Delsarte–Yudin bounds for 48 particles on the sphere S² with the Riesz repulsion 1/r⁶

N = 48 classical particles lie on the unit sphere in ℝ³, and r is the chord between two. The energy E sums 1/r⁶ over all 1128 pairs, and E₀ is its minimum.

Bounds are rounded outwards (lower ones down, upper ones up). Gaps come from the printed bounds, and shares of the gap are rounded so that they add up.

With t = x·y = 1 − r²/2, a pair has f(t) = 1/(2 − 2t)³. The zonal polynomials of S² are P₁ = t, P₂ = (3t² − 1)/2, P₃ = (5t³ − 3t)/2, P₄ = (35t⁴ − 30t² + 3)/8, P₅ = (63t⁵ − 70t³ + 15t)/8, P₆ = (231t⁶ − 315t⁴ + 105t² − 5)/16, P₇ = (429t⁷ − 693t⁵ + 315t³ − 35t)/16, … By the addition theorem, each structure factor S_k = 1 + (1/24) Σ_pairs P_k(t) is a sum of squares. For h = Σ c_k P_k,
E = 1152 c₀ − 24 h(1) + Σ_pairs (f − h) + 24 Σ_(k≥1) c_k S_k,
so E₀ ≥ 1152 c₀ − 24 h(1) if h ≤ f and c₁, c₂, … ≥ 0.

Where should h touch f? The uniform moments are ⟨t^j⟩ = 0, 1/3, 0, 1/5, 0, 1/7, 0, 1/9, 0, … If S₁ to S_m vanished, a particle's 47 partners would have Σ t^j = 48⟨t^j⟩ − 1 = −1, 15, −1, 43/5, −1, 41/7, −1, 13/3, −1, … up to j = m. Rule m, the Gauss or Radau quadrature for these sums, puts w partners at each root t of a polynomial. As f's derivatives are nonnegative, its Hermite interpolant there is an h ≤ f. Each has c_k ≥ 0, and proves E₀ ≥ 24 Σ w f. The last column is the rule's own 1 + Σ w P_(m+1)(t), which no real configuration can make negative. The table skips some m, and its entries are calculated from the unrounded t and w.
m | polynomial | t (w) | f(t) | lower bound | S_(m+1)
1 | 47t + 1 | −0.021 (47) | 0.1173 | 132 | −22
2 | (t + 1)(23t − 7) | −1 (11.73), 7/23 (35.27) | 0.01563, 0.3713 | 318 | −24
3 | 22t² + t − 7 | −0.587 (23.44), 0.542 (23.56) | 0.03126, 1.299 | 752 | −17
4 | (t + 1)(35t² − 12t − 7) | −1 (5.2), −0.308 (24), 0.650 (17.8) | 0.01563, 0.05592, 2.925 | 1283 | −17
6 | (t + 1)(105t³ − 35t² − 45t + 7) | −1 (2.91), −0.588 (15.31), 0.146 (18.12), 0.775 (10.66) | 0.01563, 0.03121, 0.2009, 11.01 | 2916 | −13
7 | 280t⁴ + 35t³ − 225t² − 15t + 21 | −0.866 (8.06), −0.363 (15.12), 0.295 (15.2), 0.809 (8.63) | 0.01924, 0.04938, 0.3569, 17.86 | 3851 | −10
9 | 483t⁵ + 105t⁴ − 490t³ − 70t² + 95t + 5 | −0.911 (5.38), −0.563 (10.89), −0.051 (13.02), 0.466 (11.21), 0.842 (6.5) | 0.01790, 0.03274, 0.1076, 0.8226, 31.62 | 5198 | −6.6
10 | (t + 1)(693t⁵ − 105t⁴ − 630t³ + 70t² + 105t − 5) | −1 (1.23), −0.818 (7.1), −0.436 (10.84), 0.047 (11.83), 0.510 (9.97), 0.849 (6.04) | 0.01563, 0.02081, 0.04223, 0.1443, 1.062, 35.96 | 5518 | −4.4
11 | 462t⁶ + 231t⁵ − 525t⁴ − 210t³ + 140t² + 35t − 5 | −0.943 (3.5), −0.710 (7.52), −0.336 (10.12), 0.107 (10.77), 0.531 (9.25), 0.851 (5.85) | 0.01705, 0.02501, 0.05241, 0.1753, 1.211, 37.82 | 5638 | 0.97
At m = 12, the rule has a root outside (−1, 1). Rule 11 has S₁₃ = 12, S₁₄ = 0.42, S₁₅ = −4.4, S₁₆ = 1.3, S₁₇ = −0.59.

For an explicit h of degree 6, round the nodes to −1, −0.6, −0.6, 0.1, 0.1, 0.8, 0.8 (doubled where h is tangent). Calculated unrounded and shown to 4 decimals, f's divided differences are
order 0: 0.0156, 0.0305, 0.0305, 0.1715, 0.1715, 15.625, 15.625
order 1: 0.0372, 0.0572, 0.2014, 0.5716, 22.0765, 234.375
order 2: 0.05, 0.2059, 0.5289, 30.7213, 303.2836
order 3: 0.1418, 0.4614, 21.566, 389.3747
order 4: 0.2905, 15.0748, 262.7205
order 5: 8.2135, 176.8898
order 6: 93.7091
h = 0.0156 + 0.0372(t + 1) + 0.05(t + 1)(t + 0.6) + 0.1418(t + 1)(t + 0.6)² + 0.2905(t + 1)(t + 0.6)²(t − 0.1) + 8.2135(t + 1)(t + 0.6)²(t − 0.1)² + 93.7091(t + 1)(t + 0.6)²(t − 0.1)²(t − 0.8)
= −0.1169 + 4.4999t − 9.2068t² − 68.1203t³ − 27.3258t⁴ + 120.6644t⁵ + 93.7091t⁶
= 4.736 + 15.341 P₁ + 22.8708 P₂ + 26.3805 P₃ + 22.9621 P₄ + 15.3225 P₅ + 6.4907 P₆.
Here f − h = (t + 1)(t + 0.6)²(t − 0.1)²(t − 0.8)² f⁽⁷⁾(ξ)/5040 ≥ 0, h(1) = 114.1036 and E₀ ≥ 2717.

Rule 11 violates S₁₅ ≥ 0. Linear programs go further, with h ≤ f proved in interval arithmetic.
degree | k > 11 held at S_k ≈ 0 | nearest shells t (w) with w ≥ 0.01, uncertified | lower bound | next S_k ≤ −0.002 (k ≤ 32) | seconds
15 | 15 | 0.132 (9.81), 0.535 (9.04), 0.851 (5.81) | 5655 | S₁₆ = −2.8 | 0.07
16 | 14, 15, 16 | 0.154 (8.43), 0.538 (8.92), 0.852 (5.8) | 5661 | S₁₇ = −4.6 | 0.07
17 | 14, 15, 16, 17 | 0.281 (3.71), 0.547 (8.28), 0.852 (5.76) | 5681 | S₁₈ = −2.3 | 0.05
18 | 14, 15, 16, 17, 18 | 0.344 (3.31), 0.554 (7.7), 0.852 (5.74) | 5691 | S₁₉ = −3.9 | 0.06
32 | 14, 15, 16, 17, 18, 19, 20, 21, 24, 28, 29, 30, 31, 32 | 0.456 (4.91), 0.583 (5.03), 0.853 (5.68) | 5711 | – | 0.2

The best of 1000 numerical descents has, numerically, the point group O and 2 kinds of site (24 + 24), with t from −0.989 to 0.867. Its verified energy gives 5711 ≤ E₀ ≤ 5883. Relative to the upper bound, the gap is 98% at degree 1, 95% at 2, 87% at 3, 78% at 4, 50% at 6, 35% at 7, 12% at 9, 6.2% at 10, 4.2% at 11, 3.9% at 15, 3.8% at 16, 3.4% at 17, 3.3% at 18 and 2.9% at 32.

Of the remaining gap of 172, Σ (f − h) supplies 54.9% (all shares are uncertified, and from unrounded values). Here the trial's pairs are assigned to the relaxed optimum's nearest shell in t, for the first 7 of 14:
r | partners, relaxed | partners, trial | share of gap
0.542 | 5.68 | 6 | 53.6%
0.913 | 5.03 | 4.5 | 0.7%
1.043 | 4.91 | 5 | 0.2%
1.204 | 0.043 | 1 | under 0.1%
1.325 | 8.01 | 7.5 | 0.1%
1.464 | 3.65 | 3.5 | 0.1%
1.613 | 2.17 | 2 | under 0.1%
The S_k supply 45.1%, with 3.9% from those that the next table leaves out. Forbidding P_k at degree 32 adds the last column to the relative gap. A 0 means zero within the solvers' tolerance.
k | c_k | relaxed S_k | trial S_k | share of gap | loss
1 | 40.6 | 0 | 0 | 0% | 97%
2 | 59.4 | 0 | 0 | 0% | 94%
8 | 24.7 | 0 | 0.066 | 23.0% | 26%
9 | 13.8 | 0 | 0.00010 | under 0.1% | 16%
10 | 6.11 | 0 | 0.0046 | 0.4% | 7.6%
11 | 1.71 | 0 | 0 | 0% | 1.9%
12 | 0 | 3.3 | 4.3 | 0% | 0
13 | 0 | 7.6 | 5.9 | 0% | 0
14 | 0.696 | 0 | 0.010 | 0.1% | 0.11%
16 | 1.60 | 0 | 0.73 | 16.3% | 0.47%
20 | 0.214 | 0 | 0.47 | 1.4% | 0.048%

No slack term can exceed the gap, so a ground state has every r ≥ 0.38 (by interval bounds on the last f − h; the trial's least is 0.516) and S₁ ≤ 172/(24c₁) ≤ 0.18, or |Σx| ≤ 3.0.